Stretching zero-point energy of chlorotrifluorosilane

Consider the 4 bonds of chlorotrifluorosilane (SMILES F[Si](F)(F)Cl), leaving out all other motion: 1 is Si–Cl (2.022 Å, a = 1.51 Å⁻¹); 2, 3 and 4 are Si–F (1.596 Å, a = 1.79 Å⁻¹). With Δrᵢ a bond's extension and aᵢ its Morse parameter, let xᵢ = aᵢΔrᵢ ∈ ℝ, pᵢ = −i∂/∂xᵢ and yᵢ = 1 − exp(−xᵢ). Wilson's kinetic matrix and B3LYP/def2-SVP force constants, rounded and without couplings under 0.4%, give symmetric matrices g and f. In cm⁻¹, H = p·gp + y·fy, with

p·gp = 2.47p₁² + 4.77(p₂² + p₃² + p₄²) − 1.1(p₁p₂ + p₁p₃ + p₁p₄) − 1.2(p₂p₃ + p₂p₄ + p₃p₄),
y·fy = 39000y₁² + 48500(y₂² + y₃² + y₄²) + 2400(y₁y₂ + y₁y₃ + y₁y₄) + 1900(y₂y₃ + y₂y₄ + y₃y₄).

Bound its lowest eigenvalue E. All claims are about this model, not about experiment.

Bounds, including any figure marked "at least", are rounded outwards (lower ones down, upper ones up); within lower bounds, ε and d·η/2 are rounded up, and the bonds' energies down, while the full N is shrunk slightly. The percentages below come from the printed numbers.

Uncoupled, each bond would be a Morse oscillator with energy √(gᵢᵢfᵢᵢ) − gᵢᵢ/4, in all 309.753 + 3·479.791 = 1749.126. Since |2gᵢⱼpᵢpⱼ| ≤ ε(gᵢᵢpᵢ² + gⱼⱼpⱼ²) for ε = |gᵢⱼ|/√(gᵢᵢgⱼⱼ), and likewise for f, paying for the cross terms leaves the shares (0.517, 0.587, 0.587, 0.587) of the gᵢᵢ and (0.916, 0.932, 0.932, 0.932) of the fᵢᵢ. So E ≥ 213.26 + 3·355.05 = 1278.41, and with one quantum in bond 1 the next level is at least 1703.03.

Completing a square with any vector field F(x) gives p·gp ≥ div F − F·g⁻¹F. Take F = N(y − η) for a matrix N with diagonal d, so that div F = Σdᵢ(1 − yᵢ), and put η = f⁻¹d/2. What remains is a quadratic form, and

E ≥ tr N − d·η/2 whenever f − Nᵀg⁻¹N ⪰ 0.

For N = diag(219.9, 386, 386, 386) that matrix has the pivots 17200, 13200, 9910, 46.4, and E ≥ 1377.9 − 2.46. The choice N = √(gf) makes the matrix vanish. Its trace is half the sum of the harmonic frequencies 569.8, 874.4, 1010.6, 1010.6, which before their rounding is at least 1732.719. It has d = (303.16, 476.52, 476.52, 476.52) and η = (0.00346, 0.00465, 0.00465, 0.00465), whose unrounded values give d·η/2 ≤ 3.845. A rounded version that passes the test exactly is N = [303.15, −34.28, −34.28, −34.28; −23.77, 476.5, −28.79, −28.79; −23.77, −28.79, 476.5, −28.79; −23.77, −28.79, −28.79, 476.5], which gives 1728.80.

From above, take the product of exp(−bᵢ(1 − mᵢ)xᵢ + bᵢyᵢ), with b = (125.7, 100.8, 100.8, 100.8) and means ⟨y⟩ = m = (0.00355, 0.00469, 0.00469, 0.00469). Its energy is 872.53 (kinetic) + 872.92 (variances) + 3.94 (m·fm). Ritz's method multiplies it by polynomials in y. Each distance below is to the best opposite bound, 1728.874 or 1728.910, relative to the anharmonic correction 3.845.

method | bound | distance | time
N diagonal | ≥ 1375.44 | 9190% | 20 ms
N full (16 entries) | ≥ 1728.874 | 0.94% | 4 ms
degree 0 (1 function) | ≤ 1749.4 | 534% | 20 ms
degree 2 (15 functions) | ≤ 1729.65 | 20% | 30 ms
degree 4 (70 functions) | ≤ 1728.939 | 1.7% | 30 ms
degree 6 (210 functions) | ≤ 1728.912 | 0.99% | 50 ms
degree 8 (495 functions) | ≤ 1728.910 | 0.94% | 40 ms

Temple's inequality cannot start, since 1703.03 is 25.9 below the trial energy. So 1728.874 ≤ E ≤ 1728.910 for chlorotrifluorosilane, and the uncoupled value is too high by at least 20.

Forcing some entries of N to zero, and maximizing its trace again, shows what the 2 kinds of pair with the largest |NᵢⱼNⱼᵢ| are worth; the loss is the fall in the lower bound. Couplings are relative to the geometric mean of the diagonal, and the correlation of the y's is the Ritz state's.

pairs | bonds | in g | in f | correlation | loss
(2,3) (2,4) (3,4) | Si–F, Si–F | −0.126 | 0.020 | −0.076 | 170
(1,2) (1,3) (1,4) | Si–Cl, Si–F | −0.160 | 0.028 | −0.098 | 100

Gaps and ratios use the printed bounds unless stated. Intermediate decimals and uncertified values are each rounded from full precision. The final lower bound is that of the full N, kept to eight decimals. The rounded N that is printed proves less.